Testing a 2-RDM bound against second-order perturbation theory: 6 electrons in 6 orbitals of dioxirane with its C–H5 bond stretched to 1.40 Å

Dioxirane (CH₂O₂, SMILES C1OO1, with its heavy atoms numbered from the left), with its C–H5 bond stretched from 1.09 to 1.40 Å. Bond lengths in Å: C–O3 1.36. We keep 6 electrons in 6 localized RHF/6-31G* orbitals, and freeze the other 18. Filled in the mean field: 1 = σ(O2–O3), 2 = σ(C–O3), 3 = σ(C–H5). Empty: 4 = σ*(O2–O3), 5 = σ*(C–H5), 6 = σ*(C–O3).

H = Σ h_pq E_pq + ½ Σ (pq|rs)(E_pq E_rs − δ_qr E_ps), where E_pq = a_p†a_q + b_p†b_q, and a and b annihilate up and down electrons. Our bounds are for this finite model, defined by these rounded integrals, with h_pq = h_qp, (pq|rs) = (qp|rs) = (rs|pq) and all others zero. Repulsion integrals under 12 were replaced by their mean field. All energies are in millihartree.
h11 = −3385, h22 = −3515, h33 = −2506, h44 = −2448, h55 = −1999, h66 = −2435, h12 = −383, h13 = 15, h14 = 249, h16 = 56, h23 = −79, h24 = 81, h25 = −11, h26 = 129, h35 = −334, h36 = −99, h46 = −21, h56 = −52
(11|11) = 762, (11|22) = 548, (11|33) = 282, (11|44) = 700, (11|55) = 299, (11|66) = 493, (22|22) = 809, (22|33) = 358, (22|44) = 534, (22|55) = 373, (22|66) = 675, (33|33) = 608, (33|44) = 268, (33|55) = 575, (33|66) = 405, (44|44) = 702, (44|55) = 283, (44|66) = 478, (55|55) = 586, (55|66) = 420, (66|66) = 647
(12|12) = 34, (14|14) = 214, (16|16) = 19, (24|24) = 27, (26|26) = 171, (35|35) = 162, (36|36) = 24, (46|46) = 19, (56|56) = 24
(11|12) = 29, (11|13) = −15, (11|16) = −43, (11|24) = −32, (11|25) = −16, (11|26) = −85, (11|35) = 63, (11|36) = 18, (22|12) = 47, (22|14) = −137, (22|23) = 12, (22|24) = −16, (22|26) = −96, (22|35) = 97, (22|36) = 37, (22|46) = 20, (22|56) = 25, (33|12) = 22, (33|25) = 22, (33|26) = 75, (33|35) = 15, (44|13) = −13, (44|16) = −39, (44|24) = −21, (44|25) = −17, (44|26) = −106, (44|35) = 55, (44|36) = 17, (55|12) = 25, (55|25) = 19, (55|26) = 75, (66|12) = 44, (66|14) = −95, (66|24) = −17, (66|26) = −18, (66|35) = 119, (66|36) = 21, (66|46) = 16
(12|24) = −25, (12|26) = 13, (12|35) = 13, (12|46) = 17, (14|24) = −16, (14|26) = 83, (14|46) = −30, (16|24) = 15, (16|26) = 20, (16|46) = −12, (23|26) = 12, (23|36) = 13, (23|56) = 12, (24|46) = −15, (25|26) = 16, (25|56) = 12, (26|35) = 36, (26|46) = −12, (36|56) = 21

To see why a bound on the energy E of the lowest singlet is loose, we weaken the correlation. Let F = Σ ε_p n_p, where ε is the diagonal of the Fock matrix, and replace H by F + λ(H − F). Does the bound get the energy right to second order in λ, and which conditions make it do so? The variational 2-RDM (two-electron reduced density matrix) lower bound, or bootstrap, is a semidefinite program. Its unknowns are the one- and two-body moments (expectation values), and it minimizes ⟨H⟩ under conditions that the true state meets. The moments that it finds, the minimizer, need not be those of any state. They can be taken real, and averaged over spin rotations. We start with the sum rules ⟨N⟩ = 6, ⟨E_pq N⟩ = 6⟨E_pq⟩ and ⟨S²⟩ = 0, and with ⟨O†O⟩ ≥ 0 for every O that removes two electrons (the P condition), adds two (Q) or moves one (G). At each step we try further conditions, shortlist them by their results, and from that list keep the cheapest that gains at least half as much as the best, as λ → 0 when we aim at weak coupling and otherwise at λ = 1.

For orbital 1, say, α1 = a1†a1, β1 = b1†b1, α1′ = 1 − α1, n1 = E11, m1 = 2 − n1, S1 is its spin, and z1 and s1 project on zero and single occupation. A configuration lists the number of electrons in each orbital. The upper bound comes from a trial state, here the lowest singlet eigenvector, at −12028.170. Its main configurations, with their weights rounded down, are 222000 94.8%, 220020 1.8%, 022200 1.5%, 202002 0.66%, 112101 0.39%, 112200 0.25%. Numbers are computed in floating point unless they are called proved. Proved bounds are rounded outwards. Unproved energies and gains can be off by 1 in their last digit, as we round them so that they add up. Working uses the printed numbers, an expectation value given without working uses the unrounded moments, and a 0 may be a small number rounded.

The ε_p = h_pp + Σ_i [2(pp|ii) − (pi|pi)], summed over filled i, are −997, −928, −618, 315, 333 and 497. The mean-field determinant has ⟨H⟩ = −11949.
Second-order perturbation theory lowers the energy by λ² times the sum over excitations of a squared matrix element divided by the rise in F. That is 214²/2624 ≈ 17.45 for 11→44, 162²/1902 ≈ 13.80 for 33→55, 171²/2850 ≈ 10.26 for 22→66, 4(83² − 83·15 + 15²)/2737 ≈ 8.58 for 12→46, 4·36²/2376 ≈ 2.18 for 23→56, 27²/2486 ≈ 0.29 for 22→44, 2·20²/2919 ≈ 0.27 for 12→66, 24²/2230 ≈ 0.26 for 33→66 and 0.52 for the rest, which add up to 53.61.

At λ = 1, ½ and ¼, the lowest singlet's energy less the determinant's, divided by λ², is −79.170, −63.036 and −57.808. The gaps that P, Q and G leave, divided by λ², are 3.342, 1.800 and 1.389. Their limit as λ → 0 comes from another semidefinite program, for the first- and second-order changes in the moments, and is 1.118. It isn't zero, so P, Q and G get even the second-order energy wrong.

Step 1. We aim at weak coupling, and look at λ = ¼, with the lowest eigenvector there as the trial state. We show a few of the moments, rounded, in units of 10⁻⁶. We mostly pick ones that differ a lot from the trial state's, or that a test below depends on.
moment | meaning | trial state | minimizer
z3 | σ(C–H5) empty | 566 | 583
m1m3 | holes in σ(O2–O3) times holes in σ(C–H5) | 2 | 1426
m3n4 | holes in σ(C–H5) times electrons in σ*(O2–O3) | 2 | 1422
S2·S3 | spin correlation of σ(C–O3) and σ(C–H5) | −1 | 31
S3·S5 | spin correlation of σ(C–H5) and σ*(C–H5) | −46 | −47
E41² | a pair from σ(O2–O3) to σ*(O2–O3) | −44427 | −45296
E52E63 | electrons from σ(C–O3) to σ*(C–H5) and from σ(C–H5) to σ*(C–O3) | 7665 | 5082
Against the trial state, the minimizer changes the terms of H that move no electrons by +0.094. Among the others, it saves most on moving a pair from σ(O2–O3) to σ*(O2–O3) (−0.047), then two electrons from σ(C–O3) and σ(C–H5) to σ*(C–H5) and σ*(C–O3) (−0.027), then a pair from σ(C–H5) to σ*(C–O3) (−0.025).
With K = n4 + n5 + n6 electrons excited, ⟨K(K − 1)⟩/⟨K⟩ would be 1 for double excitations alone. It is 1.00 in the trial state and 2.32 in the minimizer, whose excitations come in larger bunches.

To leading order, a double excitation's probability is the square of its amplitude, the moment that moves two electrons from given filled to given empty spin orbitals. So the sum of those squares, divided by half the number of excited electrons, should be at most 1 to that order. It is 0.999 in the trial state and 1.049 in the minimizer, which gets more amplitude than it pays for in excited electrons.

To find the numbered tests, we scan thousands of simple inequalities at the minimizer, and pick a few that it breaks, favouring short ones with a large estimated gain.

(1) X = β3′ + α5 − α3′ takes integer values, so X(X − 1) ≥ 0.
⟨½X(X − 1)⟩ = ⟨α3′ − α3′β3′ − α3′α5 + β3′α5⟩ = 606 − 583 − 604 + 572 = −9, which is impossible. The trial state gives 0.1.

(2) W = 3 S3·S5 − S2·S3 vanishes unless σ(C–H5) has an unpaired electron. If only orbital 5 has one too, W ≥ −9/4, and if only 2 has, W ≥ −¼. If both have, W is ½ in the quartet and −½ ± ½√13 in the doublets. So, rounding down, W ≥ −(19/8) s3.
⟨(19/8) s3 + 3 S3·S5 − S2·S3⟩ = (19/8)(45) + 3(−47) − 31 ≈ −65, which is impossible. The trial state gives 8.8.

Erdahl's T1 condition is ⟨O†O + OO†⟩ ≥ 0 for any sum O of products of three annihilators. The three-body terms cancel. T2 is like T1, but for products of a creator followed by two annihilators. T2′ extends T2 by letting each of its two squares add its own single annihilators, on any of the same orbitals, to O. Braces limit O to some orbitals. Three sets in braces give the orbitals for each of O's three factors. Doublet or quartet limits O to that spin.
A condition's cost is its number of Lagrange multipliers: one for an equation or inequality, and r(r + 1)/2 for each spin block with r rows, which makes 2034 for P, Q and G.
Several candidates are chosen in advance, with each factor on all the filled or all the empty orbitals. They include two blocks of T2′ that we already expect, together, to get the second order right. To search for good orbitals for another condition, we estimate the gains of many choices at the λ that we look at, solve with up to three of the most promising, and list the best at that λ. Other candidates may just take the orbitals of a numbered test. In all we solve with 20 conditions, and list 13.
condition | cost | gap/λ² at 1 | at ½ | at ¼ | as λ → 0
(1) for every choice of orbitals | 30 | 3.321 | 1.728 | 1.307 | 1.033
(2) for every choice of orbitals | 120 | 3.311 | 1.737 | 1.321 | 1.049
quartet T2 on {1,2,4,6} | 300 | 2.152 | 0.873 | 0.577 | 0.403
T2′ on {4,6}†{1,2}{4,6} | 336 | 2.760 | 1.156 | 0.804 | 0.647
T1 on {1,2,3}{4,5,6}{4,5,6} | 423 | 2.510 | 0.975 | 0.563 | 0.406
T2 on {1,2,3}†{4,5,6}{4,5,6} | 423 | 3.342 | 1.800 | 1.389 | 1.118
T2′ on {1,4,6}†{1,2}{1,2,4} | 573 | 2.782 | 1.209 | 0.838 | 0.673
T2′ on {3,5,6} | 606 | 2.684 | 1.405 | 1.104 | 0.918
T2′ on {1,2,3}†{4,5,6}{4,5,6} | 825 | 2.324 | 0.747 | 0.338 | 0.071
T2′ on {4,5,6}†{1,2,3}{1,2,3} | 825 | 2.627 | 0.879 | 0.418 | 0.168
T2′ on {1,2,3}†{4,5,6}{4,5,6} plus T2′ on {4,5,6}†{1,2,3}{1,2,3} | 1650 | 2.153 | 0.648 | 0.267 | 0.000
T2 on {4,5,6}†{1,2,3}{4,5,6} | 1863 | 2.623 | 0.935 | 0.518 | 0.350
doublet T1 | 2485 | 0.720 | 0.163 | 0.067 | 0.044
The cheapest that gets the second order right, to these digits, is T2′ on {1,2,3}†{4,5,6}{4,5,6} plus T2′ on {4,5,6}†{1,2,3}{1,2,3}. We keep quartet T2 on {1,2,4,6}.

Step 2. We aim at weak coupling, and look at λ = ¼, with the lowest eigenvector there as the trial state.
moment | meaning | trial state | minimizer
m1m3 | holes in σ(O2–O3) times holes in σ(C–H5) | 2 | 1703
m1n5 | holes in σ(O2–O3) times electrons in σ*(C–H5) | 2 | 1700
m3n5 | holes in σ(C–H5) times electrons in σ*(C–H5) | 2297 | 2341
n5n6 | electrons in σ*(C–H5) times electrons in σ*(C–O3) | 67 | 425
E52E62 | electrons from σ(C–O3) to σ*(C–H5) and from σ(C–O3) to σ*(C–O3) | −3276 | −6802
⟨K(K − 1)⟩/⟨K⟩ is 2.31, against 1.00 in the trial state.

The ratio of squared amplitudes to excited pairs is now 1.024.

(3) X = α5 + β5 − β3′ takes integer values, so X(X − 1) ≥ 0.
⟨½X(X − 1)⟩ = ⟨β3′ − β3′α5 − β3′β5 + α5β5⟩ = 601 − 572 − 598 + 561 = −8, which is impossible. The trial state gives 7.6. Mixing in 8/15.6 ≈ 51% of the trial state would repair it, so alone it can close at most that much of the gap.

(4) This tests the amplitude for moving a pair from σ*(C–H5) to σ*(C–O3) with the T2 operators u = a6†a3a5 and v = b5†a3b6, writing (u,v) for ⟨u†v + vu†⟩.
(u,u) = ⟨α3α5α6′ + α3′α5′α6⟩ = ⟨α5 − α3′α5 + α3′α6 − α5α6⟩ = 599 − 598 + 108 − 107 = 2
(v,v) = ⟨α3β5′β6 + α3′β5β6′⟩ = ⟨β6 + α3′β5 − α3′β6 − β5β6⟩ = 417 + 572 − 106 − 107 = 776
(u,v) = ⟨a6†b6†b5a5⟩ = 103
For O = 11u − v, (O,O) = 121(2) + 776 − 22(103) = −1248, which is impossible. The trial state gives 754.

We solve with 16 conditions, and list 10.
condition | cost | gap/λ² at 1 | at ½ | at ¼ | as λ → 0
(3) alone | 1 | 2.133 | 0.820 | 0.522 | 0.357
(4) with any coefficients | 3 | 2.141 | 0.809 | 0.498 | 0.328
doublet T2 on {5,6}†{3}{5,6} | 36 | 2.093 | 0.770 | 0.462 | 0.290
quartet T1 | 210 | 1.850 | 0.711 | 0.472 | 0.342
T2 on {3,5}†{2,3}{2,4,5} | 308 | 2.081 | 0.780 | 0.492 | 0.322
T2′ on {2,3,5,6}†{5}{3,6} | 336 | 1.922 | 0.599 | 0.315 | 0.173
T2′ on {1,2,3}†{4,5,6}{4,5,6} | 825 | 1.597 | 0.459 | 0.199 | 0.037
T2′ on {4,5,6}†{1,2,3}{1,2,3} | 825 | 1.689 | 0.444 | 0.171 | 0.026
T2′ on {1,2,3}†{4,5,6}{4,5,6} plus T2′ on {4,5,6}†{1,2,3}{1,2,3} | 1650 | 1.453 | 0.388 | 0.147 | 0.000
T2 on {1,2,3}†{1,2,3}{4,5,6} | 1863 | 1.761 | 0.604 | 0.368 | 0.253
The cheapest that gets the second order right, to these digits, is T2′ on {1,2,3}†{4,5,6}{4,5,6} plus T2′ on {4,5,6}†{1,2,3}{1,2,3}. We keep T2′ on {2,3,5,6}†{5}{3,6}.

Step 3. We aim at full strength, and look at λ = 1. The unit is now 10⁻⁵.
moment | meaning | trial state | minimizer
m1m3 | holes in σ(O2–O3) times holes in σ(C–H5) | 164 | 4676
m3n4 | holes in σ(C–H5) times electrons in σ*(O2–O3) | 177 | 4736
m3n5 | holes in σ(C–H5) times electrons in σ*(C–H5) | 7881 | 8144
n4n5 | electrons in σ*(O2–O3) times electrons in σ*(C–H5) | 175 | 4687
E41E62 | electrons from σ(O2–O3) to σ*(O2–O3) and from σ(C–O3) to σ*(C–O3) | −11525 | −12146
Against the trial state, the minimizer changes the terms of H that move no electrons by +3.65. Among the others, it saves most on moving two electrons from σ(O2–O3) and σ(C–O3) to σ*(O2–O3) and σ*(C–O3) (−1.15), then a pair from σ(C–H5) to σ*(C–O3) (−0.72), then a pair from σ(C–O3) to σ*(C–O3) (−0.58).
⟨K(K − 1)⟩/⟨K⟩ is 2.11, against 1.06 in the trial state.

(5) X = α1′ + α2′ + β5 − β3′ − α4 takes integer values, so X(X − 1) ≥ 0.
⟨½X(X − 1)⟩ = ⟨β3′ + α4 + α1′α2′ − α1′β3′ − α1′α4 + α1′β5 − α2′β3′ − α2′α4 + α2′β5 + β3′α4 − β3′β5 − α4β5⟩ = 2103 + 2255 + 134 − 1157 − 1998 + 1138 − 309 − 397 + 276 + 1162 − 2058 − 1171 = −22, which is impossible. The trial state gives 23. So alone it can close at most 22/45 ≈ 49% of the gap.

(6) This tests the amplitude for moving a pair from σ*(C–H5) to σ*(C–O3) with the T1 operators u = a3a5b5 and v = a3a6b6.
(u,u) = ⟨α3α5β5 + α3′α5′β5′⟩ = ⟨α3′ − α3′α5 − α3′β5 + α5β5⟩ = 2103 − 2058 − 2014 + 1979 = 10
(v,v) = ⟨α3α6β6 + α3′α6′β6′⟩ = ⟨α3′ − α3′α6 − α3′β6 + α6β6⟩ = 2103 − 322 − 320 + 815 = 2276
(u,v) = ⟨a6†b6†b5a5⟩ = 337
For O = 8u − v, (O,O) = 64(10) + 2276 − 16(337) = −2476, which is impossible. The trial state gives 1306.

We solve with 13 conditions, and list 8.
condition | cost | gap/λ² at 1 | at ½ | at ¼ | as λ → 0
(5) alone | 1 | 1.901 | 0.597 | 0.315 | 0.173
T1 on {3,5,6} | 37 | 1.641 | 0.517 | 0.277 | 0.158
T1 on {1,2,3}{4,5,6}{4,5,6} | 423 | 1.518 | 0.418 | 0.227 | 0.145
T1 on {1,2,3}{1,2,3}{4,5,6} | 423 | 1.650 | 0.477 | 0.255 | 0.159
T2 on {2,3,5} | 423 | 1.660 | 0.482 | 0.263 | 0.159
quartet T2 on {2,3,4,5,6}†{1,3,4,5}{2,3,4,5} | 1275 | 1.283 | 0.300 | 0.162 | 0.116
T1 on {1,2,5}{2,3,4,6}{1,2,3,5,6} | 1843 | 0.860 | 0.179 | 0.061 | 0.020
T2 on {4,5,6}†{1,2,3}{4,5,6} | 1863 | 1.618 | 0.460 | 0.230 | 0.131
We keep quartet T2 on {2,3,4,5,6}†{1,3,4,5}{2,3,4,5}.

Step 4. We aim at full strength, and look at λ = 1. The unit is now 10⁻⁴.
moment | meaning | trial state | minimizer
m1m3 | holes in σ(O2–O3) times holes in σ(C–H5) | 16 | 269
m3n4 | holes in σ(C–H5) times electrons in σ*(O2–O3) | 18 | 284
n4n5 | electrons in σ*(O2–O3) times electrons in σ*(C–H5) | 17 | 281
E41E62 | electrons from σ(O2–O3) to σ*(O2–O3) and from σ(C–O3) to σ*(C–O3) | −1153 | −1215
E61E34 | electrons from σ(O2–O3) to σ*(C–O3) and from σ*(O2–O3) to σ(C–H5) | 0 | −36
Against the trial state, the minimizer changes the terms of H that move no electrons by +2.72. Among the others, it saves most on moving two electrons from σ(O2–O3) and σ(C–O3) to σ*(O2–O3) and σ*(C–O3) (−1.11), then two electrons from σ(C–O3) and σ(C–H5) to σ*(C–H5) and σ*(C–O3) (−0.44), then a pair from σ(O2–O3) to σ*(O2–O3) (−0.42).
⟨K(K − 1)⟩/⟨K⟩ is 1.65, against 1.06 in the trial state.

(7) This tests the amplitude for moving two electrons from σ(O2–O3) and σ*(O2–O3) to σ(C–H5) and σ*(C–O3) with the T2 operators u = b3†a3a6, v = b3†a1a4 and w = b3†a2a5.
(u,u) = ⟨α3β3′α6 + α3′β3α6′⟩ = ⟨α3′ − α3′β3′ − α3′α6 + β3′α6⟩ = 209 − 199 − 16 + 16 = 10
(v,v) = ⟨α1β3′α4 + α1′β3α4′⟩ = ⟨α1′ − α1′β3′ − α1′α4 + β3′α4⟩ = 203 − 68 − 199 + 70 = 6
(w,w) = ⟨α2β3′α5 + α2′β3α5′⟩ = ⟨α2′ − α2′β3′ − α2′α5 + β3′α5⟩ = 126 − 19 − 18 + 200 = 289
(u,v) = ⟨a3†a6†a4a1⟩ = 10
(u,w) = ⟨a3†a6†a5a2⟩ = −43
(v,w) = ⟨a2†a5†a4a1⟩ = 1
For O = 6u − 5v + w, (O,O) = 36(10) + 25(6) + 289 − 60(10) + 12(−43) − 10(1) = −327, which is impossible. The trial state gives 221.

We can ask that a few orbitals have a positive reduced density matrix, with only the electron numbers and spins that the other orbitals can complete. Its higher moments are new unknowns, shared with any other condition on those orbitals. Three-positivity is ⟨O†O⟩ ≥ 0 for every O with terms of degree one and three, with the three-body moments as new unknowns.
We solve with 11 conditions, and list 7.
condition | cost | gap/λ² at 1 | at ½ | at ¼ | as λ → 0
(7) with any coefficients | 6 | 1.266 | 0.298 | 0.162 | 0.116
T1 on {1,2,3}{1,2,3}{4,5,6} | 423 | 1.203 | 0.282 | 0.155 | 0.113
T2′ on {4,5,6}†{1,2,3}{1,2,3} | 825 | 1.205 | 0.239 | 0.081 | 0.015
three-positivity on {3,5,6} | 1094 | 1.121 | 0.286 | 0.154 | 0.105
density matrices of {1,2,4,6} and {2,3,5,6} | 1720 | 0.406 | 0.079 | 0.021 | 0.000
T2 on {1,2,3}†{1,2,3}{4,5,6} | 1863 | 1.225 | 0.286 | 0.159 | 0.115
T2′ on {1,2,4,6} | 2928 | 0.929 | 0.226 | 0.121 | 0.086
The cheapest that gets the second order right, to these digits, is the density matrices of {1,2,4,6} and {2,3,5,6}. We keep the density matrices of {1,2,4,6} and {2,3,5,6}.

At λ = 1 the gap is now 0.406, and the error in the second-order energy has gone from 1.118 to 0.000. Leaving out each addition in turn would lose 0.000, 0.000, 0.115 and 0.877 at λ = 1. For comparison, P, Q and G would leave 0.702 with all of T1 at a cost of 2695, or 0.059 with all of T2′ at a cost of 30201.

For the conditions that we kept, the Lagrange multipliers write H as a constant plus terms with nonnegative expectation values (a sum-of-squares certificate, too long to print). Rounding them and the trial state, checking in exact arithmetic and rounding the result outwards proves −12028.576 ≤ E ≤ −12028.169.
Evaluating the certificate in the trial state shows where the remaining gap is, rounded so as to add up: 0.003 in P, 0.016 in Q, 0.252 in G, 0.065 in quartet T2 on {2,3,4,5,6}†{1,3,4,5}{2,3,4,5} and 0.070 in the density matrices of {1,2,4,6} and {2,3,5,6}. The other conditions have under 0.001 each.